Free energy of a spin-1 Heisenberg cluster of seven sites

Quantum spins a, b, c, d, e, f, g of size 1 have H = ΣJ S·S′ = a·b + a·e + a·f + a·g + 2 (b·c + c·d + c·g + d·e + d·g + e·f). With ħ and Boltzmann's constant 1, bound F = −T ln Z at T = 5.

Bounds are rounded outwards (lower ones down, upper ones up), and the gaps between them come from the printed numbers.

There are 3⁷ = 2187 states. With X = S(S + 1) = 2, the means mₙ of Hⁿ over them are m₁ = 0, m₂ = ΣJ²XX′/3 = (4×2² + 6×4×2²)/3 = 112/3 and, with two triangles, aef and cdg, m₃ = (2/3)ΣΠ(JX) − ΣJ³XX′/6 = (2/3)(16 + 64) − 208/6 = 56/3. Exact integer traces give the next ones as 3648, 143080/27, 14153744/27, 36859928/27.

Adding angular momenta, a·(b + e + f + g) ≥ −5, 2 b·c ≥ −4, 2 (c·d + c·g + d·g) ≥ −6 and 2 e·(d + f) ≥ −6, so H ≥ −21. Parallel spins give the ceiling 16.

Z/2187 is the mean over the spectrum of φ(x) = exp(−(1/5)x), whose derivatives alternate in sign. A Gauss, Radau or Lobatto rule replaces the spectrum by a few weighted nodes with the same first K moments. It fixes none, one or both of those two ends as nodes, and the others are the roots of an orthogonal polynomial. By Hermite's remainder it overestimates Z if it has a node at −21, and otherwise underestimates it.
K = 2: Radau gives (16/205) φ(−21) + (189/205) φ(16/9) ≈ 5.205 + 0.646, so F ≥ −47.285.
   Radau gives (48/55) φ(−7/3) + (7/55) φ(16) ≈ 1.3917 + 0.0052, so F ≤ −40.122.
K = 3: Lobatto gives 0.03504 φ(−21) + 0.8811 φ(−11/16) + 0.08385 φ(16) ≈ 2.337 + 1.011 + 0.003, so F ≥ −44.498.
   Gauss, from the roots of 6x² − 3x − 224, gives 0.52044 φ((3 − √5385)/12) + 0.4796 φ((3 + √5385)/12) ≈ 1.6820 + 0.1343, so F ≤ −41.435.
K = 4: Radau, from the roots of 2485x² − 8819x − 79304, gives 0.011208 φ(−21) + 0.62268 φ(−4.1468) + 0.36611 φ(7.6957) ≈ 0.747 + 1.427 + 0.079, so F ≥ −42.513.
   Radau, from the roots of 1106x² + 4498x − 29505, gives 0.35753 φ(−7.5843) + 0.6063 φ(3.517) + 0.03620 φ(16) ≈ 1.630 + 0.300 + 0.001, so F ≤ −41.741.
K = 5: Lobatto, from the roots of x² + 1.2949x − 28.583, gives 0.0051214 φ(−21) + 0.45621 φ(−6.0328) + 0.51135 φ(4.738) + 0.027314 φ(16) ≈ 0.3415 + 1.5246 + 0.1982 + 0.0011, so F ≥ −42.079.
   Gauss, from the roots of x³ − 1.238x² − 97.10x + 27.54, gives 0.2104 φ(−9.402) + 0.6154 φ(0.2828) + 0.1742 φ(10.36) ≈ 1.379 + 0.582 + 0.022, so F ≤ −41.874.
K = 6: Radau, from the roots of x³ − 5.145811x² − 83.22579x + 152.2604, gives 0.002199648 φ(−21) + 0.2993227 φ(−7.87592) + 0.5724864 φ(1.70889) + 0.1259913 φ(11.3128) ≈ 0.146686 + 1.446217 + 0.406755 + 0.013114, so F ≥ −41.949.
   Radau, from the roots of x³ + 5.591x² − 69.32x − 154.6, gives 0.12996 φ(−10.714) + 0.5428 φ(−2.020) + 0.3102 φ(7.143) + 0.01707 φ(16) ≈ 1.1077 + 0.8130 + 0.0743 + 0.0007, so F ≤ −41.906.

Twenty traces took 5 s. Gaps are relative to −T ln 2187 − F, which is 3.47 at the last row's midpoint, and K = 11 is skipped.
K | F ≥ | F ≤ | gap
6 | −41.949 | −41.906 | 1.2%
7 | −41.9230 | −41.9147 | 0.24%
8 | −41.9181 | −41.9165 | 0.046%
9 | −41.91710 | −41.91686 | 0.0069%
10 | −41.916965 | −41.916928 | 0.0011%
12 | −41.91693824 | −41.91693765 | 1.7×10⁻⁵%
For the lower bound at K = 6, the bond-by-bond floor −32 gives −42.013, and the floor −16.22 from a certified diagonalization gives −41.933.

The susceptibility has χT = tr M²e^(−H/T)/Z, with M = ΣSᶻ. The same rules bound that trace, on the spectrum weighted by M², and it is divided by the opposite bound on Z. The mean of M² over all states is ΣX/3 = 14/3, that of M²H is (2/9)ΣJXX′ = 128/9, and higher powers of H give 5968/27, 46096/27, 26896, 70195376/243. With K = 12:
T | F ≥ | F ≤ | χT ≥ | χT ≤
20 | −154.729 | −154.728 | 4.013 | 4.014
10 | −78.719 | −78.718 | 3.468 | 3.469
5 | −41.917 | −41.916 | 2.648 | 2.649
5/2 | −25.359 | −25.357 | 1.704 | 1.706
5/4 | −19.22 | −19.01 | 0.80 | 1.24